TM gap above band 1 of a rectangular photonic crystal of round rods, with plane group p2mm

Light in the plane of an infinite crystal obeys −∇²E = (2πν)² εE, for the field perpendicular to the plane, where ν is 1 over the vacuum wavelength. The cell is spanned by perpendicular vectors of lengths 1 and 1.5. With centres in fractional coordinates, ε = 16 in a disc of radius 0.28 centred at (0, 1/2); and ε = 1 elsewhere. Bound max ν₁(k) and min ν₂(k) over the Brillouin zone.

Bounds, including that on |k|, are rounded outwards (lower ones down, upper ones up). So are the percentages that bound gap/midgap, which come from the printed bounds on ν.

Wave vectors are listed in the reciprocal basis, so exp(2πi G·r) is periodic for integers G = (h, j), and |G|² = h² + (4/9)j². The discs fill f = π×0.28²/1.5 ≈ 0.1642 of the cell. So ε has mean 3.463 and Fourier coefficients 15 × f F S, where F = 2J₁(x)/x at x = 2π|G| × radius, and S is the mean of exp(−2πi G·r) over the centres. These are the first few, with each entry calculated from unrounded values:

G | G² | x | F | S | coefficient
(0, 1) | 4/9 | 1.17 | 0.838 | −1 | −2.063
(1, 0) | 1 | 1.76 | 0.660 | 1 | 1.625
(1, 1) | 13/9 | 2.11 | 0.536 | −1 | −1.320
(0, 2) | 16/9 | 2.35 | 0.453 | 1 | 1.116
(1, 2) | 25/9 | 2.93 | 0.248 | 1 | 0.611
(2, 0) | 4 | 3.52 | 0.074 | 1 | 0.181
(0, 3) | 4 | 3.52 | 0.074 | −1 | −0.181

Write [g] for a function's matrix in the kept plane waves. Ritz's method, with [ε], gives upper bounds. By Cauchy–Schwarz, multiplication by a positive g is at least the operator that is [1/g]⁻¹ on those waves and 0 on the rest. Apply that to g = c − ε, with a constant c > 16. The omitted waves then decouple and see ε = c. So replacing [ε] by c − [1/g]⁻¹ gives lower bounds, so long as each omitted wave has |k + G|² ≥ cν².

For example, at k = (0, 1/2) keep the two waves with |k + G|² = 1/9, the next having 1. The better standing wave puts 0.1642 + 0.1375 of its square in the discs, so ν₁² ≤ (1/9)/(0.3017×16 + 0.6983×1), or ν₁ ≤ 0.142. For ν = 0.13, c ≈ 59.17, and the replacement's larger eigenvalue is c − 1/(0.3017×0.023164 + 0.6983×0.017191) ≈ 6.519, at most |k|²/ν² ≈ 6.575. So ν₁ ≥ 0.13 there.

Symmetry and time reversal leave 1/4 of the zone, a quadrilateral with corners Γ = (0, 0), Y = (0, 1/2), X = (1/2, 0) and S = (1/2, 1/2). There |k| ≤ 0.601, so c = (least omitted |G| − 0.601)²/0.36², rounded down, serves up to ν = 0.36. Where a coarse search puts the edges:

waves | next G² | c | ν₁ at S | ν₂ at Y | time
15 | 4 | 15.1 | ≤ 0.195, no lower bound | ≤ 0.263, no lower bound | 5 ms
47 | 97/9 | 55.5 | [0.1905, 0.1925] | [0.2545, 0.2584] | 11 ms
133 | 256/9 | 172 | [0.19206, 0.19238] | [0.25737, 0.25803] | 46 ms
349 | 676/9 | 501 | [0.192295, 0.192358] | [0.25782, 0.25796] | 0.4 s

With 349 waves, the symmetry points and corners have:

k | vacuum ν² | ν₁ | ν₂
Γ | 0, 4/9 (×2) | [0.000, 0.001] | [0.335, 0.336]
Y | 1/9 (×2) | [0.134, 0.135] | [0.257, 0.258]
X | 1/4 (×2) | [0.184, 0.185] | [0.299, 0.300]
S | 13/36 (×4) | [0.192, 0.193] | [0.310, 0.311]

The quadratic form is convex in k. So on a triangle, the top Ritz value in the centre's lowest state is greatest at a corner, and bounds ν₁ from above. Five triangles give ν₁ ≤ 0.2261:

corners | its ν there
Γ, Y, (1/4, 1/4) | 0.0356, 0.1632, 0.1486
Γ, (1/4, 0), (1/4, 1/4) | 0.0266, 0.1264, 0.1508
(1/4, 0), X, (1/4, 1/4) | 0.1305, 0.2119, 0.1449
(1/4, 1/4), Y, S | 0.1533, 0.1422, 0.2261
(1/4, 1/4), X, S | 0.1649, 0.1961, 0.2115

For ν₂, take the lower-bound form, replace it by its tangent in k at the centre, and add a large penalty, of rank one, on its own lowest state there. The least eigenvalue is then at most ν₂², and concave in k, so it's least at a corner. Five triangles give ν₂ ≥ 0.2216:

corners | its ν there
Γ, (0, 1/4), (1/4, 1/4) | 0.3306, 0.2887, 0.3042
Γ, X, S | 0.2216, 0.2716, 0.2733
(0, 1/4), Y, (1/4, 1/4) | 0.2872, 0.2303, 0.3051
(1/4, 1/4), Y, (1/4, 1/2) | 0.3077, 0.2233, 0.2926
(1/4, 1/4), (1/4, 1/2), S | 0.3030, 0.2939, 0.2924

Now bisect the worst cell repeatedly, each half keeping its parent's bound if that is better.

triangles | max ν₁ ≤ | min ν₂ ≥ | gap/midgap ≥ | time
2 + 2 | 0.2579 | 0.2077 | not proved | 0.2 s
5 + 5 | 0.2261 | 0.2216 | not proved | 0.6 s
20 + 20 | 0.1954 | 0.2573 | 27.3% | 2.8 s
80 + 80 | 0.1924 | 0.2578 | 29.0% | 11 s

So 0.1924 < ν < 0.2578 has no TM mode. Conversely ν₁ ≥ 0.192295 at S and ν₂ ≤ 0.25796 at Y, which encloses both edges and limits the ratio to 29.2%. Before rounding, the cutoff's uncertainty in those two levels makes up nearly all of the enclosures' combined width. Those two Ritz states hold 97% and 56% of their electric energy where ε = 16.

TE modes fill this gap: band 1 runs from 0 at Γ to above 0.322 at S.

With 147 waves and other sizes:

radius | max ν₁ | min ν₂
0.235 | [0.210, 0.212] | [0.288, 0.289]
0.265 | [0.197, 0.198] | [0.267, 0.269]
0.295 | [0.187, 0.188] | [0.246, 0.248]
0.325 | [0.178, 0.180] | [0.227, 0.228]

Raising ε anywhere lowers every frequency, so 0.212 < ν < 0.227 stays free of TM modes even if each radius errs independently by up to 0.045.